A local average in the Ising antiferromagnet in a field on the triangular lattice

The infinite triangular lattice has a site at each integer (x,y). Bonds join sites that differ by (1,0), (0,1) or (1,−1). Each site has a spin + or −, and δᵢⱼ is 1 for equal spins and 0 otherwise, while uᵢ is 1 for + and 0 for −. The Boltzmann weight has a factor (2/3)^δᵢⱼ for each bond and 5^uᵢ for each site. Up to a shift of the energy's zero, that is H = −ΣJσᵢσⱼ − hΣσᵢ with βJ = −0.203 and βh = 0.805. Bound ⟨uᵢ⟩ on site (0,0), averaged over the lattice's symmetries, in any periodic Gibbs state.

Bounds are rounded outwards (lower ones down, upper ones up), and the gaps between them come from the printed numbers.

Averaging over lattice symmetries keeps a state Gibbs. In a Gibbs state any finite set of free sites has Boltzmann probabilities given its boundary (the Dobrushin–Lanford–Ruelle equations), but the boundary's distribution is unknown. So any quantity's average lies between its least and greatest conditional mean, and terms that average to zero by symmetry may be added to it first. The tables give these conditional means, with one boundary state for each distinct row of means, and in each ⟨X⟩ is the wanted average.

Let site 0 = (0,0) be free, with the boundary 1 = (1,0), 2 = (−1,0), 3 = (0,1), 4 = (0,−1), 5 = (1,−1), 6 = (−1,1). Take X = u₀, Y = (u₁ + u₂ + u₃ + u₄ + u₅ + u₆)/6, V = (δ₀₁ + δ₀₂ + δ₀₃ + δ₀₄ + δ₀₅ + δ₀₆)/6 and W = (δ₁₃ + δ₁₅ + δ₂₄ + δ₂₆ + δ₃₆ + δ₄₅)/6. By symmetry ⟨X⟩ = ⟨Y⟩ and ⟨V⟩ = ⟨W⟩.
boundary | odds +:− | X | Y | V | W | X − (13/31)(X − Y) − (1/12)(V − W) | X − (15/28)(X − Y)
++++++ | 320:729 | 0.305052 | 1 | 0.305052 | 1 | 0.654 | 0.67735
+++++− | 80:81 | 80/161 | 5/6 | 481/966 | 2/3 | 0.652 | 0.677
++++−− | 20:9 | 20/29 | 2/3 | 49/87 | 1/3 | 0.661 | 0.677
+++−−+ | 20:9 | 20/29 | 2/3 | 49/87 | 2/3 | 0.689 | 0.677
+++−−− | 5:1 | 5/6 | 1/2 | 1/2 | 1/3 | 0.680 | 0.655
++−−−− | 45:4 | 45/49 | 1/3 | 53/147 | 1/3 | 0.671 | 0.605
+−+−+− | 5:1 | 5/6 | 1/2 | 1/2 | 2/3 | 0.707 | 0.655
+−+−−− | 45:4 | 45/49 | 1/3 | 53/147 | 2/3 | 0.699 | 0.605
+−−+−+ | 5:1 | 5/6 | 1/2 | 1/2 | 0 | 485/744 | 0.655
+−−−−− | 405:16 | 405/421 | 1/6 | 0.192 | 2/3 | 0.668 | 0.536
−−−−−− | 3645:64 | 0.983 | 0 | 64/3709 | 1 | 0.653 | 0.456
X − (13/31)(X − Y) − (1/12)(V − W) is least at +−−+−+, so ⟨X⟩ ≥ 485/744. X − (15/28)(X − Y) is greatest at ++++++, so ⟨X⟩ ≤ 0.6774.

Let sites 0 = (0,0) and 1 = (0,1) be free, with the boundary 2 = (1,0), 3 = (−1,0), 4 = (0,−1), 5 = (1,−1), 6 = (−1,1), 7 = (1,1), 8 = (0,2), 9 = (−1,2). Take X = (u₀ + u₁)/2, Y = (u₂ + u₃ + u₄ + u₅ + u₆ + u₇ + u₈ + u₉)/8 and V = (u₂ + u₆)/2. By symmetry ⟨X⟩ = ⟨Y⟩ and ⟨X⟩ = ⟨V⟩.
boundary | odds ++:+−:−+:−− | X | Y | V | X − (27/82)(X − Y) − (1/43)(X − V) | X − (11/32)(X − Y) − (3/35)(X − V)
++++++++ | 25600:58320:58320:59049 | 0.416913 | 1 | 1 | 0.62247 | 0.667
+++++++− | 6400:6480:14580:6561 | 0.4976 | 7/8 | 1 | 0.634 | 0.670
++++++−− | 1600:720:3645:729 | 0.565 | 3/4 | 1 | 0.636 | 0.666
+++++−−− | 1600:320:3645:324 | 0.6083 | 5/8 | 1 | 0.623 | 0.648
++++−+++ | 1600:1620:1620:729 | 0.5782 | 7/8 | 1/2 | 0.674 | 0.6735
++++−++− | 400:180:405:81 | 0.6496 | 3/4 | 1/2 | 0.679 | 0.671
++++−+−− | 400:80:405:36 | 0.698 | 5/8 | 1/2 | 0.669 | 0.656
++++−−−− | 3600:320:3645:144 | 0.724 | 1/2 | 1/2 | 0.645 | 0.628
+++−+++− | 1600:1620:1620:729 | 0.5782 | 3/4 | 1 | 0.645 | 0.673
+++−++−− | 400:180:405:81 | 0.650 | 5/8 | 1 | 0.650 | 0.671
+++−+−−− | 400:80:405:36 | 0.698 | 1/2 | 1 | 0.640 | 0.656
+++−−++− | 100:45:45:9 | 145/199 | 5/8 | 1/2 | 0.689 | 0.673
+++−−+−− | 100:20:45:4 | 265/338 | 1/2 | 1/2 | 0.684 | 0.662
+++−−−−− | 900:80:405:16 | 0.815 | 3/8 | 1/2 | 0.663 | 0.637
++−−++−− | 100:45:45:9 | 145/199 | 1/2 | 1 | 0.660 | 0.673
++−−+−−− | 100:20:45:4 | 265/338 | 3/8 | 1 | 0.654 | 0.662
++−−−+−− | 225:45:45:4 | 270/319 | 3/8 | 1/2 | 0.683 | 0.655
++−−−−−− | 2025:180:405:16 | 0.8825 | 1/4 | 1/2 | 0.665 | 0.632
+−−−+−−− | 225:45:45:4 | 270/319 | 1/4 | 1 | 0.654 | 0.655
+−−−−−−− | 18225:1620:1620:64 | 0.922 | 1/8 | 1/2 | 0.650 | 0.612
−+++−+++ | 100:45:45:9 | 145/199 | 3/4 | 0 | 0.719 | 0.67353
−+++−++− | 100:20:45:4 | 265/338 | 5/8 | 0 | 0.713 | 0.662
−+++−+−− | 900:80:405:16 | 0.8155 | 1/2 | 0 | 0.693 | 0.637
−+++−−−− | 8100:320:3645:64 | 0.831 | 3/8 | 0 | 0.662 | 0.603
−++−−++− | 225:45:45:4 | 270/319 | 1/2 | 0 | 0.713 | 0.655
−++−−+−− | 2025:180:405:16 | 0.8825 | 3/8 | 0 | 0.695 | 0.632
−++−−−−− | 18225:720:3645:64 | 0.901 | 1/4 | 0 | 0.666 | 0.600
−+−−−+−− | 18225:1620:1620:64 | 0.922 | 1/4 | 0 | 0.679 | 0.612
−+−−−−−− | 164025:6480:14580:256 | 0.942 | 1/8 | 0 | 0.651 | 0.580
−−−−−−−− | 1476225:58320:58320:1024 | 0.9628 | 0 | 0 | 0.623 | 0.549
X − (27/82)(X − Y) − (1/43)(X − V) is least at ++++++++, so ⟨X⟩ ≥ 0.6224. X − (11/32)(X − Y) − (3/35)(X − V) is greatest at −+++−+++, so ⟨X⟩ ≤ 0.6736.

Using every such identity gives a linear program for the boundary states' probabilities. Each row below adds one set of free sites, which replaces any that it contains. Gaps are relative to |⟨uᵢ⟩ − 1/2|, the distance from random states, which is 0.166 at the last row's midpoint.
region added | unknowns | ⟨uᵢ⟩ ≥ | ⟨uᵢ⟩ ≤ | gap | time
each single site | 13 | 0.652 | 0.678 | 16% | <0.01 s
(0,0), (0,1) | 84 | 0.6633 | 0.6698 | 3.9% | 0.02 s
(0,0), (1,0), (0,1) | 104 | 0.6638 | 0.6698 | 3.6% | 0.03 s
(0,0), (0,1), (0,2) | 392 | 0.6649 | 0.6666 | 1.0% | 0.5 s
(1,−1), (0,0), (1,0), (0,1) | 576 | 0.6649 | 0.6666 | 1.0% | 0.8 s
(0,0), (1,0), (0,1), (1,1), (0,2) | 1,056 | 0.6649 | 0.6665 | 0.96% | 6 s
(0,0), (1,0), (2,0), (0,1), (1,1), (0,2) | 720 | 0.6649 | 0.6665 | 0.96% | 2 s
(1,−1), (2,−1), (0,0), (1,0), (2,0), (0,1), (1,1) | 1,134 | 0.6649 | 0.6664 | 0.90% | 9 s

In row 3, the range is [0.4978, 0.9249] from one region and its own symmetries alone, [0.6473, 0.6721] with identities between single sites and [0.6629, 0.6699] with those between pairs. With the weight (2/3)^(δᵢⱼ) changed to w^(δᵢⱼ), row 3 gives [0.5725, 0.5917] at w = 1/3, [0.6108, 0.6204] at w = 1/2, [0.7232, 0.7251] at w = 4/5 and [0.7628, 0.7634] at w = 7/8.